Casimir bounds for a Heisenberg magnet on a graph of ten sites and 17 bonds

Site i has spin sᵢ and spin vector Sᵢ (ħ = 1). Enclose the lowest eigenvalue E₀ of
  (a) H = 3S₁·S₂ + S₁·S₃ + 2S₂·S₃ + 2S₂·S₄ + 2S₃·S₄ + S₃·S₅ + S₃·S₆ + 2S₄·S₆ + 2S₄·S₇ + S₅·S₆ + 2S₅·S₈ + 3S₆·S₇ + 3S₆·S₈ + 2S₆·S₉ + 2S₇·S₉ + S₇·S₁₀ + 2S₈·S₉, with all spins 1/2
  (b) H = S₁·S₂ + 2S₁·S₃ − S₂·S₃ + S₂·S₄ + 2S₃·S₄ + S₃·S₅ + S₃·S₆ + S₄·S₆ − S₄·S₇ + S₅·S₆ + 2S₅·S₈ + S₆·S₇ + 2S₆·S₈ + S₆·S₉ − S₇·S₉ + 2S₇·S₁₀ + 2S₈·S₉, with all spins 1/2

(a) Giving each term its own lowest eigenvalue, E₀ ≥ −24. Larger blocks can do better, and the addition of angular momenta solves some of them.

If the spins of two groups of sites add up to p ≥ q, the scalar product of their spin vectors is at least −q(p + 1). Allowing stars (a site with some of its neighbours), write H as the sum of the left sides in
  2S₁·S₂ ≥ −2·(1/2)·(3/2) = −3/2
  (1/2)S₅·S₈ ≥ −(1/2)·(1/2)·(3/2) = −3/8
  S₂·(S₁ + S₃ + S₄) ≥ −(1/2)·(5/2) = −5/4
  S₃·(S₁ + S₂ + S₄ + S₅) ≥ −(1/2)·3 = −3/2
  (1/2)S₄·(S₂ + S₃) ≥ −(1/2)·(1/2)·2 = −1/2
  (1/2)S₄·(S₂ + S₃ + S₆ + S₇) ≥ −(1/2)·(1/2)·3 = −3/4
  (1/2)S₆·(S₄ + S₇ + S₈ + S₉) ≥ −3/4
  S₆·(S₃ + S₄ + S₅ + S₇ + S₈ + S₉) ≥ −(1/2)·4 = −2
  (1/2)S₇·(S₄ + S₆ + S₉) ≥ −(1/2)·(1/2)·(5/2) = −5/8
  S₇·(S₄ + S₆ + S₉ + S₁₀) ≥ −3/2
  (3/2)S₈·(S₅ + S₆ + S₉) ≥ −(3/2)·(1/2)·(5/2) = −15/8
  (1/2)S₉·(S₆ + S₇ + S₈) ≥ −5/8
The shared terms add up: 2 + 1 = 3 for S₁·S₂; 1/2 + 3/2 = 2 for S₅·S₈; 1 + 1 = 2 for S₂·S₃; 1 + 1/2 + 1/2 = 2 for S₂·S₄, S₃·S₄; 1/2 + 1/2 + 1 = 2 for S₄·S₆, S₄·S₇; 1/2 + 1 + 1/2 + 1 = 3 for S₆·S₇; 1/2 + 1 + 3/2 = 3 for S₆·S₈; 1/2 + 1 + 1/2 = 2 for S₆·S₉, S₇·S₉; 3/2 + 1/2 = 2 for S₈·S₉. So E₀ ≥ −53/4 = −13.25.

Over all pairs of a group with total spin S, Σ Sᵢ·Sⱼ = [S(S+1) − Σ sᵢ(sᵢ+1)]/2. Allowing fully connected groups, write H as the sum of the left sides in
  2S₂·(S₁ + S₄) ≥ −2·(1/2)·2 = −2
  S₃·(S₂ + S₄ + S₅) ≥ −5/4
  S₇·(S₄ + S₆ + S₉ + S₁₀) ≥ −3/2
  S₈·(S₅ + S₆ + S₉) ≥ −5/4
  S₁·S₂ + S₁·S₃ + S₂·S₃ ≥ (3/4 − 3·(3/4))/2 = −3/4
  S₃·S₄ + S₃·S₆ + S₄·S₆ ≥ −3/4
  S₄·S₆ + S₄·S₇ + S₆·S₇ ≥ −3/4
  S₅·S₆ + S₅·S₈ + S₆·S₈ ≥ −3/4
  S₆·S₇ + S₆·S₉ + S₇·S₉ ≥ −3/4
  S₆·S₈ + S₆·S₉ + S₈·S₉ ≥ −3/4
Here 2 + 1 = 3 for S₁·S₂; 1 + 1 = 2 for S₂·S₃, S₃·S₄, S₄·S₇, S₇·S₉, S₅·S₈, S₈·S₉, S₄·S₆, S₆·S₉; 1 + 1 + 1 = 3 for S₆·S₇, S₆·S₈. So E₀ ≥ −21/2 = −10.5. Allowing bipartite blocks (two groups with every bond between them) gains nothing.

For an upper bound, take 3a + 3b − 2c, where a = (1,2)(3,4)(5,10)(6,7)(8,9), b = (1,2)(3,4)(5,10)(6,8)(7,9), c = (1,2)(3,4)(5,8)(6,7)(9,10) are products of singlets (↑↓ − ↓↑)/√2. Between two of them, Sᵢ·Sⱼ is −3/4 or 3/4 times the overlap if their bonds link i to j in an odd or even number of steps, and otherwise 0. So
  ⟨a|H|a⟩ = (3/4)(−3 − 2 − 3 − 2) = −15/2
  ⟨a|b⟩ = 1/2, ⟨a|H|b⟩ = (3/8)(−3 − 2 − 3 − 3 + 2 − 2 − 2) = −39/8
  ⟨a|c⟩ = −1/2, ⟨a|H|c⟩ = (−3/8)(−3 − 2 − 2 − 3 − 2) = 9/2
  ⟨b|H|b⟩ = (3/4)(−3 − 2 − 3 − 2) = −15/2
  ⟨b|c⟩ = −1/4, ⟨b|H|c⟩ = (−3/16)(−3 − 2 + 1 − 2 − 3 − 3 + 2 − 2 + 1 − 2) = 39/16
  ⟨c|H|c⟩ = (3/4)(−3 − 2 − 2 − 3) = −15/2
and ⟨H⟩ = [9·(−15/2) + 18·(−39/8) − 12·(9/2) + 9·(−15/2) − 12·(39/16) + 4·(−15/2)]/[9 + 18·(1/2) − 12·(−1/2) + 9 − 12·(−1/4) + 4] = −42/5 = −8.4.

Hence −10.5 ≤ E₀ ≤ −8.4, a gap of 25% of the trial energy's depth below the spectrum's mean (at 0). Numerically (uncertified) E₀ ≈ −8.9344, so the lower bound has 75% of the slack.

(b) Term by term, E₀ ≥ −63/4.

Allowing stars, write H as the sum of the left sides in
  −S₂·S₃ ≥ −1/4
  −S₄·S₇ ≥ −1/4
  −S₇·S₉ ≥ −1/4
  2S₇·S₁₀ ≥ −3/2
  S₂·(S₁ + S₄) ≥ −(1/2)·2 = −1
  S₃·(S₁ + S₄) ≥ −1
  S₃·(S₁ + S₄ + S₅) ≥ −5/4
  S₆·(S₃ + S₄ + S₅ + S₇ + S₈ + S₉) ≥ −2
  S₈·(S₅ + S₉) ≥ −1
  S₈·(S₅ + S₆ + S₉) ≥ −5/4
Here 1 + 1 = 2 for S₁·S₃, S₃·S₄, S₆·S₈, S₅·S₈, S₈·S₉. So E₀ ≥ −39/4 = −9.75.

Allowing fully connected groups, write H as the sum of the left sides in
  −S₂·S₃ ≥ −1/4
  −S₄·S₇ ≥ −1/4
  −S₇·S₉ ≥ −1/4
  S₇·S₁₀ ≥ −(1/2)·(3/2) = −3/4
  S₁·(S₂ + S₃) ≥ −1
  S₃·(S₁ + S₄ + S₅ + S₆) ≥ −3/2
  S₄·(S₂ + S₃ + S₆) ≥ −5/4
  S₇·(S₆ + S₁₀) ≥ −1
  S₈·(S₅ + S₉) ≥ −1
  S₅·S₆ + S₅·S₈ + S₆·S₈ ≥ −3/4
  S₆·S₈ + S₆·S₉ + S₈·S₉ ≥ −3/4
Here 1 + 1 = 2 for S₇·S₁₀, S₁·S₃, S₃·S₄, S₅·S₈, S₈·S₉, S₆·S₈. So E₀ ≥ −35/4 = −8.75. Allowing bipartite blocks gains nothing.

For an upper bound, take the state with
  S₁ + S₄ (spin 1) and S₂ + S₃ (spin 1) coupled to spin 0, with scalar product −2
  S₅ + S₉ (spin 1) and S₆ + S₈ (spin 1) coupled to spin 0, with scalar product −2
  the singlet S₇·S₁₀ = −3/4
In a group of sites at its largest spin p, Sᵢ acts as sᵢ/p times the group's spin, and an inner bond gives sᵢsⱼ. A bond between separate factors of the state gives ⟨Sᵢᶻ⟩⟨Sⱼᶻ⟩. This gives ⟨H⟩ = −1/2 + 2·(−1/2) − 1/4 − 1/2 + 2·(−1/2) − 1/2 + 2·(−1/2) + 2·(1/4) − 1/2 + 2·(−3/4) + 2·(−1/2) = −29/4 = −7.25.

Hence −8.75 ≤ E₀ ≤ −7.25, a gap of 21% of the trial energy's depth below the spectrum's mean (at 0). Numerically E₀ ≈ −7.6257, so the lower bound has 75% of the slack.